Ten impenetrable particles of unequal masses

Point particles of masses 1, 1, 6, 1, 4, 4, 1, 1, 6 and 1 keep that order in a hard box of length 1. H = −Σ(1/mᵢ)∂ᵢ², and ψ vanishes at every contact, so this is a billiard in a 10-simplex. Bound its ground energy E, in units of π².

Bounds are rounded outwards (lower ones down, upper ones up). Percentages come from the printed bounds.

Equal masses m are free fermions with E = 385/m, and adding mass lowers E, so 385/6 ≤ E ≤ 385.

Let s₀, …, s₁₀ be the gaps. Their product φ is positive, and its local energy Hφ/φ, whose minimum is a lower bound (Barta), is 2/(s₀s₁) + 2/(s₁s₂) + 1/(3s₂s₃) + 2/(s₃s₄) + 1/(2s₄s₅) + 1/(2s₅s₆) + 2/(s₆s₇) + 2/(s₇s₈) + 1/(3s₈s₉) + 2/(s₉s₁₀). Apply AM–GM with the weights (7, 6, 2, 7, 3, 3, 6, 6, 1, 8)/49. The resulting monomial is least at s = (7, 13, 8, 9, 10, 6, 9, 12, 7, 9, 8)/98, so π²E ≥ 8×49³/(6²⁵·7²⁸·8²⁴·9²⁷·10¹⁰·12²⁰·13¹³)^(1/49), or E ≥ 155.3.

Dropping the kinetic energy of every (k + 1)-th particle turns it into a wall that may stand anywhere. A block between walls costs e/length², and by Hölder the blocks together cost at least (Σ∛e)³. Unequal blocks are triangles and tetrahedra, certified by finite elements. Their e and all cube roots are rounded down.

k | frozen particles | blocks' masses and e | cost
1 | 1, 3, 5, 7, 9 | (1) 1; (1) 1; (4) 1/4; (1) 1; (1) 1 | (1 + 1 + 0.629 + 1 + 1)³ ≥ 99.18
1 | 2, 4, 6, 8, 10 | (1) 1; (6) 1/6; (4) 1/4; (1) 1; (6) 1/6 | (1 + 0.550 + 0.629 + 1 + 0.550)³ ≥ 51.85
2 | 1, 4, 7, 10 | (1, 6) 2.475; (4, 4) 5/4; (1, 6) 2.475 | (1.352 + 1.077 + 1.352)³ ≥ 54.05
2 | 2, 5, 8 | (1) 1; (6, 1) 2.475; (4, 1) 2.812; (6, 1) 2.475 | (1 + 1.352 + 1.411 + 1.352)³ ≥ 133.8
2 | 3, 6, 9 | (1, 1) 5; (1, 4) 2.812; (1, 1) 5; (1) 1 | (1.709 + 1.411 + 1.709 + 1)³ ≥ 198.0
3 | 1, 5, 9 | (1, 6, 1) 9.806; (4, 1, 1) 9.474; (1) 1 | (2.140 + 2.115 + 1)³ ≥ 145.1
3 | 2, 6, 10 | (1) 1; (6, 1, 4) 5.466; (1, 1, 6) 8.718 | (1 + 1.761 + 2.058)³ ≥ 111.9
3 | 3, 7 | (1, 1) 5; (1, 4, 4) 6.327; (1, 6, 1) 9.806 | (1.709 + 1.849 + 2.140)³ ≥ 184.9
3 | 4, 8 | (1, 1, 6) 8.718; (4, 4, 1) 6.327; (6, 1) 2.475 | (2.058 + 1.849 + 1.352)³ ≥ 145.4

Each particle moves in k of its k + 1 rows, so E ≥ 99.18 + 51.85 ≥ 151.0, E ≥ (54.05 + 133.8 + 198.0)/2 ≥ 192.9 and E ≥ (145.1 + 111.9 + 184.9 + 145.4)/3 ≥ 195.7. From above, try Πsᵃ, with a power a for each gap.

gap | adjacent Σ1/m | a | Σ(1/m)/(2a − 1) | mean s
s₀ | 1 | 3/2 | 1/2 | 4/44.5 = 0.090
s₁ | 1 + 1 = 2 | 7/4 | 4/5 | 4.5/44.5 = 0.101
s₂ | 1 + 1/6 = 7/6 | 3/2 | 7/12 | 4/44.5 = 0.090
s₃ | 1/6 + 1 = 7/6 | 3/2 | 7/12 | 4/44.5 = 0.090
s₄ | 1 + 1/4 = 5/4 | 3/2 | 5/8 | 4/44.5 = 0.090
s₅ | 1/4 + 1/4 = 1/2 | 5/4 | 1/3 | 3.5/44.5 = 0.079
s₆ | 1/4 + 1 = 5/4 | 3/2 | 5/8 | 4/44.5 = 0.090
s₇ | 1 + 1 = 2 | 7/4 | 4/5 | 4.5/44.5 = 0.101
s₈ | 1 + 1/6 = 7/6 | 3/2 | 7/12 | 4/44.5 = 0.090
s₉ | 1/6 + 1 = 7/6 | 3/2 | 7/12 | 4/44.5 = 0.090
s₁₀ | 1 | 3/2 | 1/2 | 4/44.5 = 0.090

With Σ(2a + 1) = 44.5 and the fourth column's sum, Dirichlet's integral gives π²E ≤ 43.5×42.5×(391/60)/4. A polynomial factor improves on it:

degree | terms | E ≤ | excess over 198.0 | time
0 | 1 | 305.2 | 54% | 8 ms
1 | 11 | 302.2 | 53% | 9 ms
2 | 66 | 276.8 | 40% | 20 ms
3 | 286 | 270.4 | 37% | 0.2 s

So 198.0 ≤ E ≤ 270.4, where the lower bound is the cost of freezing particles 3, 6 and 9, since each row is a bound by itself. The last trial state has the mean gaps (0.086, 0.107, 0.090, 0.090, 0.091, 0.070, 0.093, 0.108, 0.091, 0.089, 0.085).